The best shape of cluster for the t–J model on the square lattice at n = 2/3

Spin-½ electrons move on an infinite two-dimensional lattice, and the operators c are projected so that no site is doubly occupied. The bond vectors, in the lattice basis, are (1,0), (0,1). Each site has four bonds.

  H = Σ_bonds [−t T_ij + J(S_i·S_j − (1/4) n_i n_j)],

with T_ij = Σ_σ (c†_iσ c_jσ + h.c.), n_i = n_i↑ + n_i↓ and S_i the spin at i. Here t = 1 and J = 0.2. There are n = 2/3 electrons per site, and e is the ground-state energy per site.

Which of these clusters of seven sites gives the highest lower bound on e? Sites are named by position, so 10 is the site at (1,0).
  (a) 01 02 03 10 11 13 21
  (b) 02 10 11 12 13 22 32
  (c) 00 01 02 10 12 20 21
  (d) 00 01 02 11 20 21 22
  (e) 01 02 03 10 11 12 22
  (f) 00 01 02 10 11 21 22
  (g) 00 01 02 10 11 12 20
  (h) 01 02 10 11 12 20 21
  (i) 00 01 02 10 11 12 21

Bounds are rounded outwards (lower ones down, upper ones up). Gaps come from the printed numbers.

Averaging a ground state over the lattice's symmetries keeps its energy and gives equivalent terms equal means. So if a cluster operator h has the same total coefficient, for each type of term, as one cell of H − μ Σ n_i, then e − (2/3)μ = ⟨h⟩, which is at least the lowest level λ of h over all sectors of particle number and Sᶻ. Each bound has its own best μ, and a cluster's means refer to a mixture of the lowest states of h with the right density. A cell has two bonds, so with the sites numbered as listed, equal weights are:
cluster | bonds | shape | weight of a bond | of a site
(a) | 12 15 23 36 45 57 | tree | 1/3 | 1/7
(b) | 14 23 34 45 46 67 | tree | 1/3 | 1/7
(c) | 12 14 23 35 46 67 | path | 1/3 | 1/7
(d) | 12 23 24 46 56 67 | tree | 1/3 | 1/7
(e) | 12 15 23 26 45 56 67 | 4-ring, three dangling sites | 2/7 | 1/7
(f) | 12 14 23 25 45 56 67 | 4-ring, three dangling sites | 2/7 | 1/7
(g) | 12 14 23 25 36 45 47 56 | two 4-rings, one dangling site | 1/4 | 1/7
(h) | 12 14 25 34 36 45 47 67 | two 4-rings | 1/4 | 1/7
(i) | 12 14 23 25 36 45 56 57 | two 4-rings, one dangling site | 1/4 | 1/7

Upper bounds come from trial states. Uncorrelated sites, filled at random, have energy −2/45. A Fermi sea with one fixed spin direction on each site (a net spin of 0.33 per site) gives e ≤ −0.7500. Separate strips holding 7/8 of the bonds, in matrix-product states of bond dimension 120, give e ≤ −0.7828. A gap is the distance from a lower bound to −0.7828, relative to the energy −2/45 + 0.7828 ≈ 0.7384 gained over the uncorrelated sites.

Each bound is at its best μ. N lists the particle numbers in one optimal mixture, with uncertified probabilities.
cluster | equal weights | optimized weights | gap | N | seconds
(a) | −1.2641 | −1.1946 | 56% | 4 (0.33), 5 (0.67) | 0.6
(b) | −1.2049 | −1.0975 | 43% | 4 (0.33), 5 (0.67) | 0.5
(c) | −1.2740 | −1.2391 | 62% | 4 (0.33), 5 (0.67) | 0.3
(d) | −1.2511 | −1.1780 | 54% | 4 (0.33), 5 (0.67) | 0.2
(e) | −1.1661 | −1.0864 | 41% | 4 (0.33), 5 (0.67) | 0.4
(f) | −1.1799 | −1.0983 | 43% | 4 (0.33), 5 (0.67) | 0.8
(g) | −1.1071 | −1.0644 | 38% | 4 (0.33), 5 (0.67) | 0.7
(h) | −1.0937 | −1.0636 | 38% | 4 (0.34), 5 (0.65), 6 (0.01) | 0.3
(i) | −1.1013 | −1.0430 | 35% | 4 (0.33), 5 (0.67) | 0.5

Cluster (i) is best after optimization, while with equal weights (h) is best. Reweighting helps (b) most, by 0.1074.

The weights of (c), at μ = 1.52, round to
  h = −(T_12 + T_14)/2 − 0.69(T_23 + T_46)/2 − 0.31(T_35 + T_67)/2 + 0.21(S_1·S_2 + S_1·S_4)/2 + 0.13(S_2·S_3 + S_4·S_6)/2 + 0.06(S_3·S_5 + S_6·S_7)/2 − 0.04(n_1 n_2 + n_1 n_4)/2 − 0.04(n_2 n_3 + n_4 n_6)/2 − 0.02(n_3 n_5 + n_6 n_7)/2 − 0.4 n_1 − 0.68(n_2 + n_4)/2 − 0.37(n_3 + n_6)/2 − 0.07(n_5 + n_7)/2.
With 0, 1, 2, … electrons the lowest levels are about 0.00, −1.14, −1.80, −2.13, −2.254, −2.252, −2.14, −1.80. The proved minimum gives e ≥ −2.2543 + 1.52 × 2/3 ≥ −1.2410. A separate certificate, not shown, has less rounded coefficients, and its own minimum over all particle numbers gives −1.2391.

The weights of (h), at μ = 1.64, round to
  h = −0.62(T_12 + T_25 + T_36 + T_67)/4 − 1.38(T_14 + T_34 + T_45 + T_47)/4 + 0.17(S_1·S_2 + S_2·S_5 + S_3·S_6 + S_6·S_7)/4 + 0.23(S_1·S_4 + S_3·S_4 + S_4·S_5 + S_4·S_7)/4 − 0.29(n_1 n_2 + n_2 n_5 + n_3 n_6 + n_6 n_7)/4 + 0.19(n_1 n_4 + n_3 n_4 + n_4 n_5 + n_4 n_7)/4 − 0.75(n_1 + n_3 + n_5 + n_7)/4 − 0.11(n_2 + n_6)/2 − 0.78 n_4.
The levels are about 0.00, −1.25, −1.71, −1.97, −2.157, −2.157, −2.157, −1.91. The proved minimum gives e ≥ −2.1571 + 1.64 × 2/3 ≥ −1.0638. A separate certificate with less rounded coefficients gives −1.0636.

For (i), at μ = 1.22, h is the sum over rows of the coefficient times the average of the operators.
operators | equal share | mean at equal shares (uncertified) | optimized coefficient, rounded
T_ij, total −2:
  T_12, T_23 | 1/4 | 0.55 | −0.44
  T_14, T_36 | 1/4 | 0.50 | −0.31
  T_25 | 1/8 | 0.50 | −0.44
  T_45, T_56 | 1/4 | 0.49 | −0.59
  T_57 | 1/8 | 0.51 | −0.22
S_i·S_j, total 0.4:
  S_1·S_2, S_2·S_3 | 1/4 | −0.04 | 0.06
  S_1·S_4, S_3·S_6 | 1/4 | −0.28 | 0
  S_2·S_5 | 1/8 | −0.09 | 0.15
  S_4·S_5, S_5·S_6 | 1/4 | −0.02 | 0.13
  S_5·S_7 | 1/8 | −0.05 | 0.06
n_i n_j, total −0.1:
  n_1 n_2, n_2 n_3 | 1/4 | 0.31 | −0.16
  n_1 n_4, n_3 n_6 | 1/4 | 0.40 | −0.06
  n_2 n_5 | 1/8 | 0.26 | −0.03
  n_4 n_5, n_5 n_6 | 1/4 | 0.32 | 0.07
  n_5 n_7 | 1/8 | 0.38 | 0.08
n_i, total −1.22:
  n_1, n_3 | 2/7 | 0.67 | −0.09
  n_2 | 1/7 | 0.57 | −0.18
  n_4, n_6 | 2/7 | 0.70 | −0.29
  n_5 | 1/7 | 0.54 | −0.58
  n_7 | 1/7 | 0.83 | −0.08
The levels are about 0.00, −1.08, −1.59, −1.77, −1.856, −1.857, −1.76, −1.48. The proved minimum gives e ≥ −1.8570 + 1.22 × 2/3 ≥ −1.0437. A separate certificate with less rounded coefficients gives −1.0430. Equal weights let ⟨n_7⟩ exceed ⟨n_5⟩ by 0.29, and the optimum brings both to about 0.67.

The gap 0.2602 of (i) splits among the terms of H by the difference of their uncertified means:
term | coefficient per site | mean in the bound | in the best trial state | part of the gap
T_ij | −2 | 0.484 | 0.360 | 0.248
S_i·S_j | 0.4 | −0.091 | −0.057 | 0.014
n_i n_j | −0.1 | 0.393 | 0.410 | −0.002

Two shapes can share H, each adding its own λ. Pairing (i) with (a), (b), (c), (d), (e), (f), (g) or (h) gains nothing at this precision.

Result: −1.0430 ≤ e ≤ −0.7828, a gap of 35%. The lower bound comes from the separate certificate for cluster (i). The best mean-field energy found, −0.7500, is too high by 0.0328 to 0.2930.

With J set to zero, the optimized bounds become (a) −1.1093, (b) −1.0165, (c) −1.1319, (d) −1.0941, (e) −1.0115, (f) −1.0254, (g) −0.9939, (h) −0.9872 and (i) −0.9729, so the lead is unchanged.